Enclosing the natural occupation numbers of H₂GeNH

H₂GeNH has a symmetric H₂Ge–N unit in the yz plane, with z pointing from Ge to N, and H′ turned about z by τ from the +y side. It has Ge–H = 1.54 Å, Ge–N = 1.71 Å, N–H′ = 1.03 Å, ∠HGeN = 123°, ∠GeNH′ = 109° and τ = 0°. Ĥ is the Coulomb Hamiltonian of 8 electrons (34 more are frozen) in 8 orbitals: 14a′² 15a′² 16a′² 5a″² of Hartree–Fock (RHF) in cc-pVDZ, and the lowest 4 of the 5 virtual combinations closest to the STO-3G space. Its rounded integrals define a finite-basis problem, not the continuum one. Energies are in mEh, with totals counted from E(RHF) = −2131.453 Eh. The Fock levels are 14a′ −557 (42% on N), 15a′ −497 (48% on H), 16a′ −404 (76% on N), 5a″ −355 (67% on N), 6a″ 162 (67% on Ge), 17a′ 280 (45% on H), 18a′ 454 (56% on Ge) and 19a′ 517 (58% on Ge). Percentages are uncertified weights of orbitals on sets of like atoms and, below, of vectors in excitations i → a of the RHF determinant (only the largest are listed).

ψ is the lowest of 924 ¹A′ states (in Cs), and n₁ ≥ … ≥ n₈ are the eigenvalues of its spin-summed one-electron density matrix. Given sharp floors L under its energy and β under the next level, bound them from the energies E and occupations of trial states φ: configuration interaction truncated by excitation rank. Bounds are rounded outwards. Widths are taken from the printed bounds; other table entries, intermediate steps and diagnostics use unrounded values.

As an exception, sums of occupations come from their rounded bounds. The margin (±) from Weyl's inequality is rounded up.

The second ¹A′ level (66% 5a″ → 6a″), rounded down, is β = 231. A verified Cholesky factorization of Ĥ − β plus a rank-one term proves that only ψ lies below it (this step needs the whole matrix, and is not timed below). A converged Temple bound gives L ≈ −61.584. By Eckart, the angle between φ and ψ has sin²θ ≤ (E − L)/(β − L). Half of any orbital's occupation is a probability, sin²α, and no measurement separates two states by more than their angle, so α moves by at most θ. By min–max this holds for each n_k.

CISD lies 3.2665 above L, so θ ≤ arcsin √(3.2665/292.584) ≈ 0.1059. Its n₅ = 0.0681 has α = 0.1856, so ψ's lies between 2 sin²(0.1856 − θ) and 2 sin²(0.1856 + θ), in [0.012, 0.166]. Its n₄ = 1.9315 has α = 1.3847, so ψ's lies between 2 sin²(1.3847 − θ) and 2 sin²(1.3847 + θ), in [1.834, 1.988]. Weyl's inequality with the trace distance gives only n₅ = 0.0681 ± 0.212, which does not even prove it positive. The last column divides by the uncertified true n₅ = 0.0781.
φ | dimension | ms to find φ | E − L | θ ≤ | true θ (uncertified) | n₄ of φ | of ψ | n₅ of φ | of ψ | width/n₅
RHF | 1 | <0.1 | 61.6 | 0.477 | 0.26 | 2 | [1.579, 2] | 0 | [0, 0.421] | 5.4
CISD | 87 | 0.6 | 3.27 | 0.106 | 0.046 | 1.9315 | [1.834, 1.988] | 0.0681 | [0.012, 0.166] | 2.0
CISDT | 299 | 4 | 1.83 | 0.0793 | 0.033 | 1.9275 | [1.856, 1.975] | 0.0723 | [0.024, 0.143] | 1.5
CISDTQ | 625 | 25 | 0.0667 | 0.0152 | 0.0051 | 1.9219 | [1.909, 1.934] | 0.0779 | [0.066, 0.090] | 0.31
CISDTQ5 | 837 | 61 | 0.0109 | 0.00611 | 0.0019 | 1.9217 | [1.9169, 1.9264] | 0.0781 | [0.0734, 0.0829] | 0.12
CISDTQ56 | 913 | 81 | 0.000182 | 0.000788 | 0.00021 | 1.9217 | [1.9210, 1.9223] | 0.0781 | [0.0775, 0.0788] | 0.017

With CISDTQ56's θ ≤ 0.000788:
occupation | φ's natural orbital | in φ | α | in ψ
n₁ | 74% 14a′ | 1.99591 | 1.52558 | [1.99576, 1.99606]
n₂ | 95% 15a′ | 1.97873 | 1.46749 | [1.97840, 1.97906]
n₃ | 75% 16a′ | 1.97209 | 1.45240 | [1.97172, 1.97247]
n₄ | 100% 5a″ | 1.92168 | 1.37159 | [1.9210, 1.9223]
n₅ | 100% 6a″ | 0.07811 | 0.19894 | [0.0775, 0.0788]
n₆ | 85% 17a′ | 0.03221 | 0.12724 | [0.03181, 0.03261]
n₇ | 63% 19a′ | 0.01260 | 0.07946 | [0.01235, 0.01286]
n₈ | 74% 18a′ | 0.00867 | 0.06587 | [0.00845, 0.00888]

The weak occupations, from n₅ on, add up to [0.1301, 0.1332], while 8 less the others gives [0.1301, 0.1332]. Between 0.02 and 1.98, a common rule for choosing active orbitals, lie n₂ to n₆, and provably no others. Lowering L by 0.1 would widen n₅ to [0.064, 0.094], by 1 to [0.039, 0.130] and by 10 to [0.0005, 0.2776].

Varying Ge–N, with new orbitals, CISDTQ56 gives:
Ge–N | E − L | β − L | θ ≤ | n₄ of φ | of ψ | n₅ of φ | of ψ
1.50 Å | 4.15×10⁻⁵ | 363 | 0.000339 | 1.9472 (5a″) | [1.94695, 1.94740] | 0.0528 (6a″) | [0.05260, 0.05305]
1.71 Å | 0.000182 | 293 | 0.000788 | 1.9217 (5a″) | [1.9210, 1.9223] | 0.0781 (6a″) | [0.0775, 0.0788]
2.00 Å | 0.000470 | 211 | 0.00150 | 1.8760 (5a″) | [1.8745, 1.8775] | 0.1232 (6a″) | [0.1217, 0.1247]
2.30 Å | 0.000241 | 129 | 0.00137 | 1.8072 (5a″) | [1.8055, 1.8089] | 0.1893 (6a″) | [0.1877, 0.1910]

So n₅ rises at each step from 1.50 Å to 2.30 Å.